An expectation value from energy bounds for a linear-plus-quadratic potential on the line

(a) A particle on the line has H = −d²/dx² + V with V = x² + |x| (ħ²/2m = 1). E₀ is its lowest energy among odd states. Enclose ⟨|x|⟩₀, the average in the eigenstate of energy E₀.
(b) As in (a), with V = 4x² + |x|.
(c) As in (a), with V = 9x² + |x|.

Bounds are rounded outwards (lower ones down, upper ones up). Gaps and percentages come from the rounded numbers as printed.

(a) Writing ψ = xf(|x|) makes f a radial function in 3 dimensions, with ∇²f = f″ + 2f′/x and weight x². Below, x stands for |x|.

If H + λO ≥ e, then E₀ + λ⟨O⟩₀ ≥ e. With an upper bound on E₀, each sign of λ bounds ⟨O⟩₀ from one side. Here O = x. The state f = e^(−a²x²/2) has ⟨xⁿ⁺²⟩/⟨xⁿ⟩ = (n + 3)/(2a²) and ⟨x⟩ = 2/(√π·a), and kinetic energy 3a²/2. So ⟨H⟩ = 3a²/2 + 3/(2a²) + 2/(√π·a), which has a minimum near a = 1.09, and a = 11/10 gives E₀ ≤ 363/200 + 150/121 + 20/(11√π) < 4.081. That decimal is used below.

For real W(x), integrating ‖f′ + Wf‖² by parts gives H = A†A + U, with A = d/dx + W and U = V + div W − W², where div W = W′ + 2W/x (it is enough to treat f that vanish near x = 0). As A†A ≥ 0, H ≥ inf U, and a number lies under U if the difference can be written with no negative term.

With λ = 3, V becomes x² + 4x. For W = x + 2/3,
  div W = 3 + 4/(3x) and W² = x² + 4x/3 + 4/9
  U = 8x/3 + 23/9 + 4/(3x)
  x(U − 283/45) = 8x²/3 − 56x/15 + 4/3 = (8/3)(x − 7/10)² + 2/75 ≥ 0
so H + 3O ≥ 283/45 > 6.288. Hence ⟨O⟩₀ ≥ (283/45 − 4.081)/3 = 19871/27000 > 0.735.

With λ = −3/2, V becomes x² − x/2. For W = 9x/10,
  div W = 27/10 and W² = 81x²/100
  U = 19x²/100 − x/2 + 27/10
  U − 901/380 = 19x²/100 − x/2 + 25/76 = (19/100)(x − 25/19)² ≥ 0
so H − (3/2)O ≥ 901/380 > 2.371. Hence ⟨O⟩₀ ≤ (901/380 − 4.081)/(−3/2) = 32489/28500 < 1.140.

So 0.735 ≤ ⟨|x|⟩₀ ≤ 1.140, a gap of 91% of the observable's standard deviation (0.443). Numerically (uncertified) ⟨|x|⟩₀ ≈ 1.0335. On the same scale the lower bound misses it by 67%, and the upper by 24%.

(b) The state f = e^(−a²x²/2) has ⟨xⁿ⁺²⟩/⟨xⁿ⟩ = (n + 3)/(2a²) and ⟨x⟩ = 2/(√π·a), and kinetic energy 3a²/2. So ⟨H⟩ = 3a²/2 + 6/a² + 2/(√π·a), which has a minimum near a = 1.46, and a = 29/20 gives E₀ ≤ 2523/800 + 2400/841 + 40/(29√π) < 6.786. That decimal is used below.

With λ = 3, V becomes 4x² + 4x. For W = 2x + 1/2,
  div W = 6 + 1/x and W² = 4x² + 2x + 1/4
  U = 2x + 23/4 + 1/x
  x(U − 171/20) = 2x² − 14x/5 + 1 = 2(x − 7/10)² + 1/50 ≥ 0
so H + 3O ≥ 171/20 = 8.55. Hence ⟨O⟩₀ ≥ (171/20 − 6.786)/3 = 147/250 = 0.588.

With λ = −1, V becomes 4x². For W = 2x,
  div W = 6 and W² = 4x²
  U = 6
so H − O ≥ 6. Hence ⟨O⟩₀ ≤ (6 − 6.786)/(−1) = 393/500 = 0.786.

So 0.588 ≤ ⟨|x|⟩₀ ≤ 0.786, a gap of 60% of the observable's standard deviation (0.328). Numerically (uncertified) ⟨|x|⟩₀ ≈ 0.7720. On the same scale the lower bound misses it by 56%, and the upper by 4.3%.

(c) The state f = e^(−a²x²/2) has ⟨xⁿ⁺²⟩/⟨xⁿ⟩ = (n + 3)/(2a²) and ⟨x⟩ = 2/(√π·a), and kinetic energy 3a²/2. So ⟨H⟩ = 3a²/2 + 27/(2a²) + 2/(√π·a), which has a minimum near a = 1.76, and a = 7/4 gives E₀ ≤ 147/32 + 216/49 + 8/(7√π) < 9.647. That decimal is used below.

With λ = 5, V becomes 9x² + 6x. For W = 3x + 1/2,
  div W = 9 + 1/x and W² = 9x² + 3x + 1/4
  U = 3x + 35/4 + 1/x
  x(U − 61/5) = 3x² − 69x/20 + 1 = 3(x − 23/40)² + 13/1600 ≥ 0
so H + 5O ≥ 61/5 = 12.2. Hence ⟨O⟩₀ ≥ (61/5 − 9.647)/5 = 2553/5000 > 0.510.

With λ = −2, V becomes 9x² − x. For W = 23x/8,
  div W = 69/8 and W² = 529x²/64
  U = 47x²/64 − x + 69/8
  U − 3115/376 = 47x²/64 − x + 16/47 = (47/64)(x − 32/47)² ≥ 0
so H − 2O ≥ 3115/376 > 8.284. Hence ⟨O⟩₀ ≤ (3115/376 − 9.647)/(−2) = 32017/47000 < 0.682.

So 0.510 ≤ ⟨|x|⟩₀ ≤ 0.682, a gap of 63% of the observable's standard deviation (0.271). Numerically (uncertified) ⟨|x|⟩₀ ≈ 0.6397. On the same scale the lower bound misses it by 48%, and the upper by 16%.